Three charges in a plane: a lower bound from the local energy, built term by term

Particles 1, 2 and 3 move in the xy plane with masses 1, 1 and 0.2 and charges −1, −1 and 4, and their centre of mass is at rest. The distances of 1 and 2 from 3 are a and b, and from each other u. Throughout, ∇² stands for Σ∇ᵢ²/mᵢ and ∇f·∇g for Σ∇ᵢf·∇ᵢg/mᵢ, summed over the moving particles. E is the ground-state energy. In units with ħ = 1, in which the Coulomb energy of unit charges at unit distance is 1,
  H = −∇²/2 + V, with V = −4/a − 4/b + 1/u.
A large variational calculation gives E ≈ −10.5217 (computed), and the continuum starts at −16/3. The task is to prove a lower bound without a basis set.

Use Hylleraas's coordinates s = a + b, t = a − b and u. Let p = ab, and let c = (a² + b² − u²)/(2ab) be the cosine of the angle at 3. So V = 1/u − 4s/p, and the configurations are |t| ≤ u ≤ s. The lowest state is unique and has no nodes, so it is a function of s, t and u that is even in t. With Δ = ∇²,
  |∇s|² = 12 + 10c, |∇t|² = 12 − 10c, |∇u|² = 2, ∇s·∇t = 0, ∇s·∇u = s(1 − c)/u, ∇t·∇u = t(1 + c)/u, Δs = 6s/p, Δt = −6t/p, Δu = 2/u.

The local energy of φ = exp(−S) is
  W = Hφ/φ = V + ΔS/2 − |∇S|²/2.
For any state ψ of this form, integration by parts gives ⟨ψ|H − W|ψ⟩ = ∫|∇ψ − ψ∇φ/φ|²/2 ≥ 0, so E ≥ inf W (Barta's inequality). Here S must be finite inside the region. It may have cusps, but no kink across a surface, which would add a delta function to W. W is concave in the coefficients of S, so optimizing them is a convex problem with one constraint for each configuration, and only a few constraints are active. Adding a multiple of f to S changes W at the rate Δf/2 − ∇S·∇f. It can raise the best bound by at most its coefficient times the sum of these rates, weighted by the active constraints' Lagrange multipliers. Limits are for ε → 0⁺. Where W diverges, the constraint is that its leading coefficient is not negative, and the rates are those of that coefficient. The rates use the printed coefficients. Multipliers and optimized values are only computed. The multipliers add up to 1, apart from those where W diverges, and negligible ones are left out. “Proved” means that W ≥ the bound, with its denominators cleared, was verified rigorously for all configurations by Bernstein subdivision. Proved bounds are rounded down, and the gaps and their percentages come from the bounds and E as printed.

Start with S = αs + βu, for which
  W = (β + 1)/u − 6α² − β² − αβs(1 − c)/u + (3α − 4)s/p − 5α²c.
With β = 0 and α = 1.34, E ≥ −19.8 is proved, which leaves a gap of 9.3 to the computed E.
At the optimum, the active constraints are:
  (1) s = 2/ε, t = 1/ε, u = 1/ε (both far away, in line on the same side of 3): W → −11α² − β², multiplier 1
  (2) s = 1 + ε, t = 1, u = 1 (particle 2 at 3, in line on the same side of 3): εW → 6α − 8, multiplier 4.9

Each new term comes from a scan of simple ones, with constants sized from the variational wave function. Every candidate in turn is added, with all the coefficients roughly optimized, and one is picked by how much of the gap it closes, with a penalty for a long Δf. The other candidates shown are sampled afterwards, favouring those that gain, but leaving out any that beat it or nearly tie. Pairs of the candidates shown are tried too, though some may be skipped. A pair is kept only if it looks clearly better than those tried that include the term picked and have no tiny coefficient. The search also tries dropping a term that it added earlier, or changing any constant in it. These tries are reported only when they are adopted.

Round 1. About 90 candidates are tried for a term γf, including these:
  f = t²/(2 + s²), Δf = 4(6 − 5c)/(2 + s²) − 12t²/(p(2 + s²)) − 4t²(6 + 5c)/(2 + s²)² − 12s²t²/(p(2 + s²)²) + 16s²t²(6 + 5c)/(2 + s²)³.
  f = t⁴/s³, Δf = 24t²(6 − 5c)/s³ + 24t⁴(6 + 5c)/s⁵ − 42t⁴/(s³p).
  f = ln(2 + a) + ln(2 + b), Δf = 6/(a(2 + a)) − 6/(2 + a)² + 6/(b(2 + b)) − 6/(2 + b)².
  f = ln(0.2 + a) + ln(0.2 + b), Δf = 6/(a(0.2 + a)) − 6/(0.2 + a)² + 6/(b(0.2 + b)) − 6/(0.2 + b)².
  f = 1/(2 + s + u), Δf = −2/(u(2 + s + u)²) − 6s/(p(2 + s + u)²) + 4(7 + 5c)/(2 + s + u)³ + 4s(1 − c)/(u(2 + s + u)³).
  f = ln(5 + s), Δf = 6s/(p(5 + s)) − 2(6 + 5c)/(5 + s)².
With all the coefficients optimized again:
  f | rates at (1), (2) | weighted sum | best γ | bound
  t²/(2 + s²) | 0, −5.3 | −26 | no gain (meaning under about 1% of what is left to gain)
  t⁴/s³ | 5.5, −42 | −200 | −0.0057 | −19.1
  ln(2 + a) + ln(2 + b) | 0, 3 | 15 | 2.3 | −17.1
  ln(0.2 + a) + ln(0.2 + b) | 0, 30 | 150 | 0.093 | −18.6
  1/(2 + s + u) | 0, −0.38 | −1.9 | no gain
  ln(5 + s) | 0, 1 | 4.9 | no gain
Keep ln(2 + a) + ln(2 + b), so that S = αs + βu + γ(ln(2 + a) + ln(2 + b)).
With γ = 2, β = 0.9 and α = 0.4, E ≥ −17.2 is proved, which leaves a gap of 6.7.
At the optimum, the active constraint is:
  (1) s = 0.87, t = 0.61, u = 0.61 (in line on the same side of 3): multiplier 1
Constraint (1) lies on u = t, where
  W = (β + 1)/t + 6γ/((2 + 0.5s + 0.5t)(s + t)) − 3γ/(2 + 0.5s + 0.5t)² + 12γ/((4 + s − t)(s − t)) − 12γ/(4 + s − t)² + 4(3α − 4)s/(s² − t²) − (β + 0.5γ/(2 + 0.5s + 0.5t) − γ/(4 + s − t))² − 11(α + 0.5γ/(2 + 0.5s + 0.5t) + γ/(4 + s − t))².

Round 2. About 90 candidates are tried for a term δf, including these:
  f = ln(2 + s − u), Δf = −2/(u(2 + s − u)) + 6s/(p(2 + s − u)) − 2(7 + 5c)/(2 + s − u)² + 2s(1 − c)/(u(2 + s − u)²).
  f = t²/u, Δf = −2t²(1 + 2c)/u³ + 4(6 − 5c)/u − 12t²/(up).
  f = u³/s², Δf = 6u(1 + 2c)/s² + 12u³(6 + 5c)/s⁴ − 12u³/(s²p).
  f = t², Δf = 24 − 12t²/p − 20c. It makes ε²W → −4δ² at s = 2/ε, t = 1/ε, u = 1/ε, so δ = 0.
With all the coefficients optimized again:
  f | rate at (1) | best δ | bound
  ln(2 + s − u) | −2.4 | −1.6 | −13.8
  t²/u | −41 | −0.075 | −14.3
  u³/s² | 31 | 0.082 | −15.6
Keep ln(2 + s − u), so that S = αs + βu + γ(ln(2 + a) + ln(2 + b)) + δ ln(2 + s − u).
With δ = −1.6, γ = 3.3, β = 0.2 and α = 0.5, E ≥ −14 is proved, which leaves a gap of 3.5.
At the optimum, the active constraints are:
  (1) s = 1.21, t = 0.55, u = 0.55 (in line on the same side of 3): multiplier 0.86
  (2) s = 1/ε + 0.07, t = 1/ε, u = 1/ε + 0.07 (particle 1 far away, in line on opposite sides of 3): multiplier 0.14
Constraint (2) lies on s = 1/ε + ℓ, t = 1/ε, u = 1/ε + ℓ for some ℓ, where
  W → (6α + 3δ − 8)/ℓ + 6γ/(ℓ(2 + 0.5ℓ)) − (11γ² + 12γ)/(4(2 + 0.5ℓ)²) − (α + β + 0.5γ/(2 + 0.5ℓ))².

Round 3. Try other constants in the term ln(2 + a) + ln(2 + b), written as ln(k + a) + ln(k + b):
  k = 0.3: −15.7
  k = 1: −13.0
  k = 5: −15.2
Keep k = 1, so that S = αs + βu + γ(ln(1 + a) + ln(1 + b)) + δ ln(2 + s − u).
With δ = −2, γ = 1.3, β = 0.08 and α = 1.06, E ≥ −13.1 is proved, which leaves a gap of 2.6.
At the optimum, the active constraints are:
  (1) s = 1.13, t = 0.51, u = 0.51 (in line on the same side of 3): multiplier 0.75
  (2) s = 1/ε + 0.12, t = 1/ε, u = 1/ε + 0.12 (particle 1 far away, in line on opposite sides of 3): multiplier 0.21
  (3) s = 3, t = 1, u = 1 (in line on the same side of 3): multiplier 0.04

Round 4. About 90 candidates are tried for a term ηf, including these:
  f = ln(0.2 + s − u), Δf = −2/(u(0.2 + s − u)) + 6s/(p(0.2 + s − u)) − 2(7 + 5c)/(0.2 + s − u)² + 2s(1 − c)/(u(0.2 + s − u)²).
  f = ln(0.5 + s − u), Δf = −2/(u(0.5 + s − u)) + 6s/(p(0.5 + s − u)) − 2(7 + 5c)/(0.5 + s − u)² + 2s(1 − c)/(u(0.5 + s − u)²).
  f = ln(2 + a²) + ln(2 + b²), Δf = 24/(2 + a²) − 24a²/(2 + a²)² + 24/(2 + b²) − 24b²/(2 + b²)².
  f = u/(0.5 + s), Δf = 2/(u(0.5 + s)) + 2s(c − 1)/(u(0.5 + s)²) − 6su/(p(0.5 + s)²) + 4u(6 + 5c)/(0.5 + s)³.
  f = t²/u.
With all the coefficients optimized again:
  f | rates at (1), (2), (3) | weighted sum | best η | bound
  ln(0.2 + s − u) | −33, 250, −11 | 27 | 0.0072 | −12.90
  ln(0.5 + s − u) | −21, 100, −9.8 | 4.9 | no gain
  ln(2 + a²) + ln(2 + b²) | −2.9, 5.5, −13 | −1.5 | no gain
  u/(0.5 + s) | 5.2, 0, 2.1 | 4.0 | 0.061 | −12.77
  t²/u | −15, −70, −4.9 | −26 | −0.020 | −12.45
Keep t²/u, so that S = αs + βu + γ(ln(1 + a) + ln(1 + b)) + δ ln(2 + s − u) + ηt²/u.
With η = −0.02, δ = −2, γ = 1.27, β = −0.07 and α = 1.06, E ≥ −12.55 is proved, which leaves a gap of 2.0.
At the optimum, the active constraints are:
  (1) s = 0.5, t = 0.22, u = 0.37 (83° apart as seen from 3): multiplier 0.48
  (2) s = 1.1, t = 0.53, u = 0.53 (in line on the same side of 3): multiplier 0.32
  (3) s = 4, t = 1, u = 1 (in line on the same side of 3): multiplier 0.18
  (4) s = 1/ε + 0.14, t = 1/ε, u = 1/ε + 0.14 (particle 1 far away, in line on opposite sides of 3): multiplier 0.02

Round 5. About 90 candidates are tried for a term ζf, including these:
  f = t²/(0.2 + u)², Δf = 4(6 − 5c)/(0.2 + u)² − 12t²/(p(0.2 + u)²) − 4t²(3 + 2c)/(u(0.2 + u)³) + 12t²/(0.2 + u)⁴.
  f = ln(0.2 + s − u).
  f = t²u/s², Δf = 2t²(1 + 4c)/(s²u) + 4u(6 − 5c)/s² + 12t²u(6 + 5c)/s⁴ − 24t²u/(s²p).
  f = u²/(s + u), Δf = 2(4s³ − s²u + 8su² − 3t²u − 20u³)/((s + u)²(s² − t²)).
  f = ln(0.2 + a²) + ln(0.2 + b²), Δf = 24/(0.2 + a²) − 24a²/(0.2 + a²)² + 24/(0.2 + b²) − 24b²/(0.2 + b²)².
  f = t²/(0.5 + s + u), Δf = 4(6 − 5c)/(0.5 + s + u) − 12t²/(p(0.5 + s + u)) − 2t²(3 + 2c)/(u(0.5 + s + u)²) − 6st²/(p(0.5 + s + u)²) + 4st²(1 − c)/(u(0.5 + s + u)³) + 4t²(7 + 5c)/(0.5 + s + u)³.
  f = ln(0.2 + u), Δf = 2/(u(0.2 + u)) − 2/(0.2 + u)².
With all the coefficients optimized again:
  f | rates at (1), (2), (3), (4) | weighted sum | best ζ | bound
  t²/(0.2 + u)² | 16, −18, −2.7, 0 | 1.4 | no gain
  ln(0.2 + s − u) | −17, −35, −7.9, 210 | −17 | no gain
  t²u/s² | 16, 8.2, 1.2, −140 | 7.7 | 0.0050 | −12.43
  u²/(s + u) | 0.16, 3.5, 1.5, −12 | 1.2 | 0.080 | −12.41
  ln(0.2 + a²) + ln(0.2 + b²) | 44, −15, −24, 51 | 13 | 0.014 | −12.39
  t²/(0.5 + s + u) | 3.7, −2.2, 0.59, −38 | 0.42 | no gain
  ln(0.2 + u) | −3.7, −0.78, −0.26, 0 | −2.1 | −0.23 | −12.03
Keep ln(0.2 + u), so that S = αs + βu + γ(ln(1 + a) + ln(1 + b)) + δ ln(2 + s − u) + ηt²/u + ζ ln(0.2 + u).
With ζ = −0.23, η = −0.036, δ = −1.7, γ = 1.14, β = 0.4 and α = 1.025, E ≥ −12.08 is proved, which leaves a gap of 1.6.

So far, S = 1.025s + 0.4u + 1.14(ln(1 + a) + ln(1 + b)) − 1.7 ln(2 + s − u) − 0.036t²/u − 0.23 ln(0.2 + u)
gives E ≥ −12.08. The gap is 17% of the first one, and 30% of the binding energy. Optimized, all the terms give −12.03, and leaving out one that was added earlier would give:
  without ln(1 + a) + ln(1 + b): −16.0
  without ln(2 + s − u): −14.2
  without t²/u: −12.9

The search went further. Those steps are left out, as each gained little or was not proved, but they did lead to a better bound. The best one proved is E ≥ −11.87, which leaves a gap of 1.3, and comes from
  S = 1.02s + 0.54u + 1.08(ln(1 + a) + ln(1 + b)) − 1.6 ln(2 + s − u) − 0.02t²/u − 0.3 ln(0.2 + u) − 0.07t²/(1 + u).